Can HeH₂³⁺ as a bent triatomic hold together at any size?

Nuclei 1–3, of charges 1, 2, 1, are fixed in the xy plane with R₁₂ = a, R₂₃ = a and an angle of 120° at 2, which the x axis bisects. An electron in ℝ³, at distances r₁, r₂, r₃ from them, has H = −½Δ − 1/r₁ − 2/r₂ − 1/r₃ in atomic units. Does its ground energy E(a), plus the nuclear repulsion, ever fall below He⁺'s −2? If the charges are multiplied by t, below which t* does some size fall under the scaled atom's −2t²?

Bounds are rounded outwards (lower ones down, upper ones up), with coefficients of −1/a² rounded up and sizes after "up to" rounded down. The gap comes from the printed bounds.

The point group C₂v makes the sites within {1,3} equivalent. The repulsion is u/a with u = 4/1 + 1/1.73, which with exact distances is between 4.57 and 4.58. So HeH₂³⁺ can be bound only where B = a(−2 − E) exceeds u.

Large a. For any vector field F, ‖∇ψ + Fψ‖² ≥ 0 shows that E is above the least value of W = potential + ½div F − ½F². Take F radial, of size Z(1 − r²/(0.5a)²), within 0.5a of each nucleus Z, and zero elsewhere. There the other charges Z′, at distances xa, attract by at most Φ/a + Gr/a², with Φ = Σ Z′/x and G = Σ Z′/(x(x − 0.5)). So W ≥ −Z²/2 − Φ/a − Gr/a² + (Z²r²/2 − 2Zr)/(0.5a)². Minimizing over r leaves −Z²/2 − Φ/a − (2 + 0.25G/Z)²/(0.5a²). Outside, W is harmonic, and it jumps up on leaving a sphere, so it is no lower. With exact distances and Φ and G rounded up, E is above the least of these:
site 1: Φ = 2/1 + 1/1.73 ≈ 2.58 and G = 2/(1×0.5) + 1/(1.73×1.23) ≈ 4.47, giving −0.5 − 2.58/a − 19.5/a²;
site 2: Φ = 2/1 ≈ 2 and G = 2/(1×0.5) ≈ 4, giving −2 − 2/a − 12.5/a².

Small a. E rises with a (Lieb–Simon) from the united atom's −8, so B ≤ u up to a = 4.57/6 ≥ 0.76. Birman–Schwinger floors carry that on. They keep 4 shells of Sturmians a site, and overstate the attraction by giving all later shells the next one's strength, 1/5:
E(0.76) ≥ −4.52 covers a ≤ 4.57/2.52, so up to 1.8.
E(1.8) ≥ −3.23 covers a ≤ 4.57/1.23, so up to 3.7.
E(3.7) ≥ −2.89 covers a ≤ 4.57/0.89, so up to 5.1.
From 5.1 on, the large-a formula gives B ≤ 4.5 ≤ 4.57. So no size of this HeH₂³⁺ is bound. With 1, 2 and 3 shells the steps only get to 1.8, 2.9 and 4. It takes 3 steps with 4 shells (50 ms) and 3 steps with 6 shells (80 ms).

Charges times t, at size a/t, have t² times the energy and t³ times the repulsion, so t* = sup B/u. (Below it the cluster beats one atom and bare nuclei, though it may still break up in other ways.) The floors below use 15 shells, or where starred Neumann bracketing with a sphere around each nucleus. Between rows E rises, and a²E lies above its chord, being a minimum of functions linear in a. That gives a ceiling on B throughout the stretch from the row before. The last column, from Gaussians, is uncertified.
a | E ≥ | B ≤ | B ≤, throughout | B ≈
0.25 | −6.559 | 1.14 | 1.50 | 1.14
0.5 | −5.316 | 1.66 | 1.66 | 1.66
0.75 | −4.523 | 1.90 | 1.90 | 1.89
1 | −3.994 | 2.00 | 2.00 | 1.99
1.25 | −3.625 | 2.04 | 2.05 | 2.03
1.5 | −3.360 | 2.04 | 2.06 | 2.04
2 | −3.017 | 2.04 | 2.11 | 2.02
2.5 | −2.813 | 2.04 | 2.09 | 2.01
3 | −2.680 | 2.04 | 2.09 | 2.01
4 | −2.519 | 2.08 | 2.21 | 2.00
5 | −2.426 | 2.13 | 2.22 | 2.00
6 | −2.368 | 2.21 | 2.27 | 2.00
7.5 | −2.316 | 2.37 | 2.48 | 2.00
10 | −2.275 | 2.75 | 2.96 | 2.00
12.5 | −2.219* | 2.74 | 3.03 | 2.00
Beyond 12.5, the large-a formula gives B ≤ 3. At a = 1.5 a Sturmian trial function has E ≤ −3.352, so B reaches 2.02. The ceiling 3.03 comes from 10 ≤ a ≤ 12.5, where B is really about 2.00. So 2.02/4.58 ≤ t* ≤ 3.03/4.57, or t* is in [0.441, 0.664], a gap of 51% of the lower end.